Density-matrix bounds for HBeAlH₂ as Al–Be–H1 bends, (4e, 7o)

The model geometry is planar C2v, with these bond lengths in Å: Be–Al 2.35; Be–H1 1.36; Al–H2, Al–H3 1.60. Angles: Al–Be–H1 180°, H2–Al–Be 123°. From there the angle Al–Be–H1 is set to θ = 90°, 105°, 120°, 135°, 150°, 165° and 180°, the two arms turning rigidly in the molecular plane, so that the dihedral H2–Al–Be–H1 is 0°. At each point H is the Coulomb Hamiltonian of 4 electrons in the 7 natural orbitals of a ¹A′ CASSCF/def2-SVP solution, with 8 inner orbitals (7 a′, 1 a″) kept full. This finite model is defined by its integrals in double precision, and its lower bounds say nothing about the continuum.

Orbitals at 165° (Cs labels; main atomic weights; outer means beyond the valence shells):
1 (a′): σ(Be–H1); H1 1s 71%, Be 2s 19%
2 (a′): σ(Be–Al); Al 3p 38%, Be 2s 27%, Al 3s 24%
3 (a″): π(Be–Al); Be 2p 43%, Al 3p 42%, non-valence 15%
4 (a′): σ*(Be–Al, Be–H1); Be 2s 45%, H1 1s 21%, Be 2p 10%
5 (a′): σ*(Be–H, Al–H); Be 2p 45%, Al 3p 24%, non-valence 14%
6 (a′): σ*(Be–Al); Be 2p 67%, Al 3s 11%
7 (a″): outer H1 p

E(θ) is H's lowest singlet eigenvalue, in millihartree (mEh) from −258.157 hartree. The correlation energy will mean its depth below the restricted Hartree–Fock solution of H that is reached from Φ, the closed-shell determinant of these orbitals with most weight in that state. How do the lower bounds hold up along this path, and do MP2 or coupled cluster fall below them?

Energy bounds are rounded outwards (lower ones down, upper ones up), and MP2, CCSD and CCSD(T) energies towards E. The bounds' gaps, and the percentages that follow, come from the printed numbers.

⟨H⟩ is linear in the one- and two-electron density matrices (the moments), so its minimum under conditions that every state obeys is a lower bound, here certified in interval arithmetic. The minimizing moments are called the optimum. With annihilators a, occupations n = a†a and their total N, ⟨B†B⟩ ≥ 0 for any linear combination B of monomials aa (D), a†a† (Q) or a†a (G). For aaa (T1) or a†aa (T2), the three-electron terms cancel in ⟨B†B + BB†⟩ ≥ 0. The moments are spin-invariant, and obey the sum rules ⟨X(N − 4)⟩ = ⟨XS_z⟩ = 0 for X = 1 or a†a.

Full CI gives the trial state Ψ (¹A′), which is numerically exact, so the gaps below are the lower bounds' own slack.
θ | natural occupations | weight of Φ | correlation energy | E ≤
90° | 1.97 1.92 0.05 0.03 0.02 0.01 0.00 | 0.95 | 43.6 | 18.063
105° | 1.97 1.93 0.04 0.03 0.02 0.01 0.00 | 0.95 | 41.9 | −0.211
120° | 1.97 1.94 0.03 0.03 0.02 0.01 0.00 | 0.96 | 40.4 | −14.691
135° | 1.98 1.94 0.03 0.03 0.02 0.01 0.00 | 0.96 | 39.3 | −25.645
150° | 1.98 1.94 0.03 0.02 0.02 0.01 0.00 | 0.96 | 38.4 | −33.323
165° | 1.98 1.94 0.03 0.02 0.02 0.01 0.00 | 0.96 | 37.7 | −37.875
180° | 1.98 1.95 0.03 0.02 0.02 0.01 0.00 | 0.96 | 37.5 | −39.379

Lower bounds, with each gap as a share of the correlation energy:
θ | DQ | DQG | DQG+T1 | DQG+T1+T2
90° | −9.9 (64%) | 16.776 (3.0%) | 17.109 (2.2%) | 18.044 (0.044%)
105° | −25.2 (60%) | −1.372 (2.8%) | −1.079 (2.1%) | −0.227 (0.038%)
120° | −37.4 (56%) | −15.841 (2.8%) | −15.540 (2.1%) | −14.705 (0.035%)
135° | −46.8 (54%) | −26.778 (2.9%) | −26.469 (2.1%) | −25.657 (0.031%)
150° | −53.6 (53%) | −34.404 (2.8%) | −34.105 (2.0%) | −33.334 (0.029%)
165° | −57.65 (52%) | −38.897 (2.7%) | −38.619 (2.0%) | −37.885 (0.027%)
180° | −59.02 (52%) | −40.372 (2.6%) | −40.108 (1.9%) | −39.389 (0.027%)
mean seconds | 0.07 | 0.1 | 0.2 | 1.8

Next is the DQG optimum, uncertified. An eigenvalue is the least value of a condition's mean square over B with coefficients of norm 1 (– if above −10⁻⁵).
θ | DQG gap | largest difference from Ψ's occupations | T1 eigenvalue | T2 eigenvalue | gap closed by T1
90° | 1.287 | 0.0038 | −0.0037 | −0.0094 | 26%
105° | 1.161 | 0.0028 | −0.0036 | −0.0084 | 25%
120° | 1.150 | 0.0024 | −0.0037 | −0.0076 | 26%
135° | 1.133 | 0.0024 | −0.0036 | −0.0072 | 27%
150° | 1.081 | 0.0024 | −0.0035 | −0.0070 | 28%
165° | 1.022 | 0.0024 | −0.0035 | −0.0070 | 27%
180° | 0.993 | 0.0024 | −0.0035 | −0.0070 | 27%

At 90°, where the DQG gap is largest in mEh, Ψ has the leading weights |2200000⟩ 0.946, |2020000⟩ 0.022, |2002000⟩ 0.012 (digits are occupations of that point's natural orbitals, in order). The DQG optimum violates T2, for example on orbitals 3 [σ*(Be–Al)], 5 [σ*(Be–H1)] and 6 [σ*(Be–Al)]. Take B₁ = a†₃↓a₆↑a₅↑ and B₂ = a†₆↓a₅↑a₃↑ (braces are anticommutators).
rounded mean of | Ψ | DQG
{B₁†, B₁} = (1−n₃↓)n₅↑n₆↑ + n₃↓(1−n₅↑)(1−n₆↑) = n₃↓ − n₃↓n₅↑ − n₃↓n₆↑ + n₅↑n₆↑ | 0.0225 | 0.0249
{B₂†, B₂} = n₃↑n₅↑(1−n₆↓) + (1−n₃↑)(1−n₅↑)n₆↓ | 0.0051 | 0.0035
{B₁†, B₂} = [n₅↑ + (1−n₅↑)]a†₆↑a†₆↓a₃↓a₃↑ = a†₆↑a†₆↓a₃↓a₃↑ | 0.0103 | 0.0107
In the last column the cross term's size exceeds the Cauchy–Schwarz limit √(0.0249×0.0035) = 0.0093. For B = B₁ − 2B₂, ⟨B†B + BB†⟩ = 0.0249 + 4×0.0035 − 4×0.0107 = −0.0039, against 0.0017 in Ψ. Alone, this 2×2 block gives E ≥ 16.790, closing 1.1% of the gap.

That optimum also violates T1, for example on orbitals 2 [σ(Be–Al)], 3 [σ*(Be–Al)], 4 [π(Be–Al)], 5 [σ*(Be–H1)] and 6 [σ*(Be–Al)]. Take B₁ = a₆↓a₆↑a₅↑, B₂ = a₅↑a₄↓a₄↑, B₃ = a₅↑a₃↓a₃↑ and B₄ = a₅↑a₂↓a₂↑.
rounded mean of | Ψ | DQG
{B₁†, B₁} = n₅↑n₆↑n₆↓ + (1−n₅↑)(1−n₆↑)(1−n₆↓) = 1 − n₅↑ − n₆↑ − n₆↓ + n₅↑n₆↑ + n₅↑n₆↓ + n₆↑n₆↓ | 0.9837 | 0.9874
{B₂†, B₂} = n₄↑n₄↓n₅↑ + (1−n₄↑)(1−n₄↓)(1−n₅↑) | 0.9753 | 0.9808
{B₃†, B₃} = n₃↑n₃↓n₅↑ + (1−n₃↑)(1−n₃↓)(1−n₅↑) | 0.9661 | 0.9656
{B₄†, B₄} = n₂↑n₂↓n₅↑ + (1−n₂↑)(1−n₂↓)(1−n₅↑) | 0.0490 | 0.0366
{B₁†, B₂} = [n₅↑ + (1−n₅↑)]a†₆↑a†₆↓a₄↓a₄↑ = a†₆↑a†₆↓a₄↓a₄↑ | 0.0078 | 0.0084
{B₁†, B₃} = [n₅↑ + (1−n₅↑)]a†₆↑a†₆↓a₃↓a₃↑ = a†₆↑a†₆↓a₃↓a₃↑ | 0.0103 | 0.0107
{B₁†, B₄} = [n₅↑ + (1−n₅↑)]a†₆↑a†₆↓a₂↓a₂↑ = a†₆↑a†₆↓a₂↓a₂↑ | −0.0671 | −0.0691
{B₂†, B₃} = [n₅↑ + (1−n₅↑)]a†₄↑a†₄↓a₃↓a₃↑ = a†₄↑a†₄↓a₃↓a₃↑ | 0.0167 | 0.0164
{B₂†, B₄} = [n₅↑ + (1−n₅↑)]a†₄↑a†₄↓a₂↓a₂↑ = a†₄↑a†₄↓a₂↓a₂↑ | −0.1089 | −0.1085
{B₃†, B₄} = [n₅↑ + (1−n₅↑)]a†₃↑a†₃↓a₂↓a₂↑ = a†₃↑a†₃↓a₂↓a₂↑ | −0.1468 | −0.1468
For B = B₁ + 2B₂ + 3B₃ + 18B₄, the last column gives ⟨B†B + BB†⟩ = 0.9874 + 4×0.9808 + 9×0.9656 + 324×0.0366 + 4×0.0084 + 6×0.0107 − 36×0.0691 + 12×0.0164 − 72×0.1085 − 108×0.1468 = −0.4000, against 3.6384 in Ψ. Alone, this 4×4 block gives E ≥ 16.782, closing 0.5% of the gap.

At 165°, Ψ has the leading weights |2200000⟩ 0.961, |2020000⟩ 0.012, |2000200⟩ 0.0060. The DQG optimum violates T2, for example on orbitals 1 [σ(Be–H1)], 2 [σ(Be–Al)] and 6 [σ*(Be–Al)]. Take B₁ = a†₆↓a₆↑a₁↑ and B₂ = a†₁↓a₂↑a₁↑.
rounded mean of | Ψ | DQG
{B₁†, B₁} = n₁↑n₆↑(1−n₆↓) + (1−n₁↑)(1−n₆↑)n₆↓ = n₆↓ + n₁↑n₆↑ − n₁↑n₆↓ − n₆↑n₆↓ | 0.0019 | 0.0017
{B₂†, B₂} = n₁↑(1−n₁↓)n₂↑ + (1−n₁↑)n₁↓(1−n₂↑) | 0.0002 | −0.0001
{B₁†, B₂} = [n₁↑ + (1−n₁↑)]a†₁↓a†₆↑a₆↓a₂↑ = a†₁↓a†₆↑a₆↓a₂↑ | −0.0005 | −0.0008
The last column's −0.0001 for B₂ is already impossible, and the cross term makes it worse. For B = B₁ + 2B₂, ⟨B†B + BB†⟩ = 0.0017 − 4×0.0001 − 4×0.0008 = −0.0019, against 0.0007 in Ψ. Alone, this 2×2 block gives E ≥ −38.878, closing 1.9% of the gap.

At 180°, Ψ has the leading weights |2200000⟩ 0.962, |2020000⟩ 0.012, |2000200⟩ 0.0083. The DQG optimum violates T2, for example on orbitals 1 [σ(Be–H1)], 4 [σ*(Be–Al, Be–H1)], 5 [σ*(Al–H)] and 6 [σ*(Be–Al)]. Take B₁ = a†₄↓a₅↑a₁↑, B₂ = a†₆↓a₅↑a₁↑ and B₃ = a†₅↓a₄↑a₁↑.
rounded mean of | Ψ | DQG
{B₁†, B₁} = n₁↑(1−n₄↓)n₅↑ + (1−n₁↑)n₄↓(1−n₅↑) = n₄↓ − n₁↑n₄↓ + n₁↑n₅↑ − n₄↓n₅↑ | 0.0164 | 0.0113
{B₂†, B₂} = n₁↑n₅↑(1−n₆↓) + (1−n₁↑)(1−n₅↑)n₆↓ | 0.0096 | 0.0068
{B₃†, B₃} = n₁↑n₄↑(1−n₅↓) + (1−n₁↑)(1−n₄↑)n₅↓ | 0.0024 | 0.0023
{B₁†, B₂} = −[n₁↑n₅↑ − (1−n₁↑)(1−n₅↑)]a†₆↓a₄↓ = (1 − n₁↑ − n₅↑)a†₆↓a₄↓ | −0.0029 | −0.0015
{B₁†, B₃} = −[n₁↑ + (1−n₁↑)]a†₅↑a†₅↓a₄↓a₄↑ = −a†₅↑a†₅↓a₄↓a₄↑ | −0.0033 | −0.0046
{B₂†, B₃} = −[n₁↑ + (1−n₁↑)]a†₅↑a†₅↓a₆↓a₄↑ = −a†₅↑a†₅↓a₆↓a₄↑ | −0.0031 | −0.0024
For B = B₁ + B₂ + 2B₃, the last column gives ⟨B†B + BB†⟩ = 0.0113 + 0.0068 + 4×0.0023 − 2×0.0015 − 4×0.0046 − 4×0.0024 = −0.0037, against 0.0042 in Ψ. Alone, this 3×3 block, the better of two tried, gives E ≥ −40.354, closing 1.8% of the gap.

MP2, CCSD (iterated from the CISD amplitudes) and CCSD(T) are floating-point values for the same H, on the restricted Hartree–Fock solution that Φ relaxes to.
θ | HOMO–LUMO gap (hartree) | MP2 | CCSD | CCSD(T)
90° | 0.42 | 34.2 | 18.159 | 18.093
105° | 0.45 | 15.1 | −0.131 | −0.186
120° | 0.47 | −0.1 | −14.620 | −14.667
135° | 0.48 | −11.6 | −25.582 | −25.621
150° | 0.49 | −19.7 | −33.267 | −33.301
165° | 0.50 | −24.5 | −37.823 | −37.853
180° | 0.50 | −26.2 | −39.328 | −39.357
All the values shown lie above the upper bounds, and so above E.

One point's lower bound and another's upper bound enclose E(90°) − E(180°), which the trial energies put at 57.442.
conditions | at least | at most | width over that
DQG | 16.776 − (−39.379) = 56.155 | 18.063 − (−40.372) = 58.435 | 4.0%
DQG+T1 | 17.109 − (−39.379) = 56.488 | 18.063 − (−40.108) = 58.171 | 2.9%
DQG+T1+T2 | 18.044 − (−39.379) = 57.423 | 18.063 − (−39.389) = 57.452 | 0.050%
DQG proves that 180° is the lowest of these points in this orbital space, whereas DQ cannot rule out 135°, 150° or 165°.